Sum-rule bounds on the polarizability of GaS⁻

GaS⁻ has a bond of 2.15 Å, with z pointing from Ga to S. Ĥ is the Coulomb Hamiltonian of 8 electrons (40 more are frozen) in 8 orbitals: 11σ² 5π⁴ 12σ² of Hartree–Fock (RHF) in aug-cc-pVDZ, and the 4 virtual combinations spanning their coupled response to an electric field along z. Its rounded integrals define a finite-basis problem, not the continuum one. Energies are in Eh, with totals counted from E(RHF) = −2320.834 Eh. The Fock levels are 11σ −0.273 (55% on Ga), 5π −0.134 (86% on S), 12σ −0.106 (67% on Ga), v₁ 0.217, v₂ 0.263 and v₃ 0.367. Percentages are uncertified weights of orbitals on atoms and, below, of vectors in excitations i → a of the RHF determinant (only the largest are listed).

ψ is the lowest of 492 ¹A₁ states (in C₂v). An excited state n, at ω above it, has strength s = |⟨n|Z|ψ⟩|², where Z sums the electrons' coordinates. Bound α_zz = 2Σs/ω in atomic units, from the sums m_k = Σsωᵏ, which are expectation values in ψ, and a sharp floor under ω. Bounds are rounded outwards. Widths are taken from the printed bounds; other table entries, intermediate steps and diagnostics use unrounded values.

Z takes ψ into 491 excited ¹A₁ states, as 52% 12σ → v₁ and 37% 5π → v₂. The lowest (92% 12σ → v₁) has ω ≥ Δ = 0.167. Both ψ and Δ come from an untimed diagonalization, and are then verified. The sums are m₀ = 14.1023, m₁ = 3.14947, m₂ = 0.795440 and m₃ = 0.245877. Putting every ω at Δ gives Unsöld's α_zz ≤ 2m₀/Δ = 28.205/0.167 ≈ 169. The mean is a₁ = m₁/m₀ = 0.22333, so by convexity α_zz ≥ 28.205/0.22333 ≈ 126. With the variance b₁² = m₂/m₀ − a₁² ≈ 0.006529, the worst case is a 2×2 matrix with elements a₁, b₁ and a* that has one level at Δ. That needs a* = 0.167 + 0.006529/(0.22333 − 0.167) ≈ 0.2829, so α_zz ≤ 28.205/(0.22333 − 0.006529/0.2829) ≈ 141. From m₃ the true element is a₂ ≈ 0.5178, and 28.205/(0.22333 − 0.006529/0.5178) ≈ 133.8 is a lower bound again. In general the sums through m_2k fix k Lanczos steps, and α_zz = 2m₀/(a₁ − b₁²/(a₂ − b₂²/…)). As the derivatives of 1/ω alternate in sign, this is too low when cut off after a_k (Gauss), and too high when closed by the a* that puts a pole at Δ (Radau):
k | a_k | b_k | a* | α_zz ≥ | ≤ | width/middle
1 | 0.2233 | 0.08080 | 0.2829 | 126 | 141 | 11%
2 | 0.5178 | 0.2873 | 0.5184 | 133.8 | 137.6 | 2.8%
3 | 0.7407 | 0.3477 | 0.7109 | 136.08 | 137.03 | 0.70%
4 | 1.068 | 0.4960 | 0.8550 | 136.63 | 136.92 | 0.21%
5 | 1.472 | 0.6900 | 0.9387 | 136.76 | 136.87 | 0.080%
6 | 1.621 | 0.8412 | 1.204 | 136.810 | 136.852 | 0.031%

The 6 steps take 2 ms. At k = 2, Gauss puts the rounded strengths 13.23 at 0.203 and 0.87 at 0.538, and Radau 7.79 at 0.167, 6.18 at 0.282 and 0.13 at 0.811. The uncertified spectrum's main lines are 6.60 at 0.167 (92% 12σ → v₁), 4.90 at 0.233 (81% 5π → v₂) and 1.86 at 0.318 (48% 11σ → v₁). Radau's pole at Δ gives 68% of its bound, and the real level 58% of α_zz. The upper side has 18% of the unrounded slack. The oscillator strengths sum to 2m₁ = 6.30, against 8 active electrons.

For comparison, coupled Hartree–Fock with all electrons and all of aug-cc-pVDZ gives α_zz = 122 (uncertified). At a frequency ν < 0.167, 2/ω becomes 1/(ω − ν) + 1/(ω + ν). At k = 6, the ν² coefficient of α_zz lies in [3746, 3768], and α_zz(ν) in:
ν | k = 1 | k = 2 | k = 6
0.05 | [132, 153] | [142.3, 148.2] | [146.96, 147.08]
0.1 | [157, 207] | [176, 196] | [191.3, 192.4]
0.15 | [230, 622] | [292, 545] | [451, 504]

Changing Ga–S from 2.15 Å, with new orbitals:
Ga–S | Δ | m₀ | a₁ | b₁ | α_zz at k = 1 | at k = 6
1.90 Å | 0.153 | 13.12 | 0.2347 | 0.0992 | [111, 133] | [128.820, 128.855]
2.50 Å | 0.161 | 15.78 | 0.2050 | 0.0744 | [153, 170] | [162.857, 162.912]
2.90 Å | 0.137 | 17.66 | 0.1743 | 0.0972 | [202, 236] | [228.551, 228.625]
3.40 Å | 0.092 | 16.03 | 0.1422 | 0.110 | [225, 303] | [292.43, 292.77]

So α_zz rises at each step from 1.90 Å to 3.40 Å.